Closed walks for free fermions on a graph of six sites and ten bonds

Each site has one fermion mode, and the number of particles is free. Enclose the lowest eigenvalue E₀ of
  (a) H = (−c₁†c₂ − c₁†c₃ − c₁†c₄ − c₂†c₄ − c₂†c₅ − c₃†c₄ − c₃†c₅ − c₃†c₆ − c₄†c₅ − c₅†c₆ + h.c.) + c₁†c₁ + c₂†c₂ + c₃†c₃ + 2c₄†c₄ + c₅†c₅
  (b) H = (−c₁†c₂ − c₁†c₃ + c₁†c₄ + c₂†c₄ − c₂†c₅ − c₃†c₄ − c₃†c₅ + c₃†c₆ − c₄†c₅ + c₅†c₆ + h.c.) + 2c₁†c₁ + 2c₂†c₂ + 2c₄†c₄
  (c) H = (−2c₁†c₂ − c₁†c₃ − 2c₁†c₄ − 2c₂†c₄ − c₂†c₅ − c₃†c₄ − c₃†c₅ − c₃†c₆ − c₄†c₅ − c₅†c₆ + h.c.) + c₁†c₁ + c₂†c₂ + c₃†c₃ + c₄†c₄ + c₅†c₅ + c₆†c₆

Bounds, including intermediate ones, are rounded outwards (lower ones down, upper ones up). Percentages come from the rounded numbers as printed.

(a) Let T be the one-particle matrix. Filling its negative levels gives E₀ = (tr T − S)/2, with S = tr |T|. S is bounded through the traces of powers of T, which are sums over closed walks. Here tr T = 6. Applied to each site's unit vector, T, T² and T³ give
  site 1 (and 2, in another order): (1, −1, −1, −1, 0, 0), (4, −1, −1, −1, 3, 1), (7, −7, −8, −7, 5, −2)
  site 3 (and 5): (−1, 0, 1, −1, −1, −1), (−1, 3, 5, −1, 0, 0), (−8, 5, 7, −9, −7, −5)
  site 4: (−1, −1, −1, 2, −1, 0), (−1, −1, −1, 8, −1, 2), (−7, −7, −9, 20, −9, 2)
  site 6: (0, 0, −1, 0, −1, 0), (1, 1, 0, 2, 0, 2), (−2, −2, −5, 2, −5, 0)
Their squared norms add up to tr T² = 2·4 + 2·5 + 8 + 2 = 28, tr T⁴ = 2·29 + 2·36 + 72 + 10 = 212 and tr T⁶ = 2·240 + 2·293 + 664 + 62 = 1792. By Hölder's inequality, √((tr T²)³/tr T⁴) ≤ S ≤ √(n tr T²) for n sites. That is √(28³/212) ≤ S ≤ √(6·28), or 10.1758 ≤ S ≤ 12.9615.

By the rows' sums of absolute values, every level has a size x between 0 and 6. Sum over the levels a polynomial that is nonnegative there, and whose only odd power is x:
  (x − 2)²(6 − x)(x + 10) = −x⁴ + 72x² − 256x + 240, so S ≤ (−212 + 72·28 + 240·6)/256 = 811/64 ≤ 12.6719
  (x² − 4x + 3)²(x² + 8x + 19) = x⁶ − 23x⁴ + 235x² − 384x + 171, so S ≤ (1792 − 23·212 + 235·28 + 171·6)/384 = 2261/192 ≤ 11.7761
Finally, E₀ = (6 − S)/2.

Hence −2.8881 ≤ E₀ ≤ −2.0879, a gap of 16% of the upper bound's depth below the spectrum's mean (at 3). Numerically (uncertified) E₀ ≈ −2.7205, so the upper bound has 79% of the slack.

(b) Here tr T = 6. Applied to each site's unit vector, T, T² and T³ give
  site 1 (and 2): (2, −1, −1, 1, 0, 0), (7, −3, −3, 4, 1, −1), (24, −10, −13, 14, 1, −2)
  site 3 (and 5): (−1, 0, 0, −1, −1, 1), (−3, 1, 4, −2, 2, −1), (−13, 1, 2, −12, −4, 6)
  site 4: (1, 1, −1, 2, −1, 0), (4, 4, −2, 8, −2, −2), (14, 14, −12, 28, −12, −4)
  site 6: (0, 0, 1, 0, 1, 0), (−1, −1, −1, −2, −1, 2), (−2, −2, 6, −4, 6, −2)
So tr T² = 2·7 + 2·4 + 8 + 2 = 32, tr T⁴ = 2·85 + 2·35 + 108 + 12 = 360 and tr T⁶ = 2·1046 + 2·370 + 1480 + 100 = 4412. By Hölder's inequality, √(32³/360) ≤ S ≤ √(6·32), or 9.5405 ≤ S ≤ 13.8565.

Now x ≤ 6:
  (x − 2)²(6 − x)(x + 10) = −x⁴ + 72x² − 256x + 240, so S ≤ (−360 + 72·32 + 240·6)/256 = 423/32 ≤ 13.2188
  (x² − 5x + 5)²(x² + 10x + 30) = x⁶ − 35x⁴ + 575x² − 1250x + 750, so S ≤ (4412 − 35·360 + 575·32 + 750·6)/1250 = 11.7696
Finally, E₀ = (6 − S)/2.

Hence −2.8848 ≤ E₀ ≤ −1.7702, a gap of 23% of the upper bound's depth below the spectrum's mean (at 3). Numerically E₀ ≈ −2.3923, so the upper bound has 56% of the slack.

(c) Here tr T = 6. Applied to each site's unit vector, T, T² and T³ give
  site 1 (and 2): (1, −2, −1, −2, 0, 0), (10, 0, 0, 1, 5, 1), (8, −27, −17, −24, 3, −4)
  site 3 (and 5): (−1, 0, 1, −1, −1, −1), (0, 5, 5, 1, 0, −1), (−17, 3, 5, −14, −10, −6)
  site 4: (−2, −2, −1, 1, −1, 0), (1, 1, 1, 11, 1, 2), (−24, −24, −14, 5, −14, 0)
  site 6: (0, 0, −1, 0, −1, 1), (1, 1, −1, 2, −1, 3), (−4, −4, −6, 0, −6, 5)
So tr T² = 2·10 + 2·5 + 11 + 3 = 44, tr T⁴ = 2·127 + 2·52 + 129 + 17 = 504 and tr T⁶ = 2·1683 + 2·655 + 1569 + 129 = 6374. By Hölder's inequality, √(44³/504) ≤ S ≤ √(6·44), or 13.0006 ≤ S ≤ 16.2481.

Now x ≤ 7:
  (2x − 5)²(7 − x)(x + 12) = −4x⁴ + 411x² − 1805x + 2100, so S ≤ (−4·504 + 411·44 + 2100·6)/1805 ≤ 15.8826
  (x² − 5x + 5)²(x² + 10x + 30) = x⁶ − 35x⁴ + 575x² − 1250x + 750, so S ≤ (6374 − 35·504 + 575·44 + 750·6)/1250 = 14.8272
Finally, E₀ = (6 − S)/2.

Hence −4.4136 ≤ E₀ ≤ −3.5003, a gap of 14% of the upper bound's depth below the spectrum's mean (at 3). Numerically E₀ ≈ −4.2415, so the upper bound has 81% of the slack.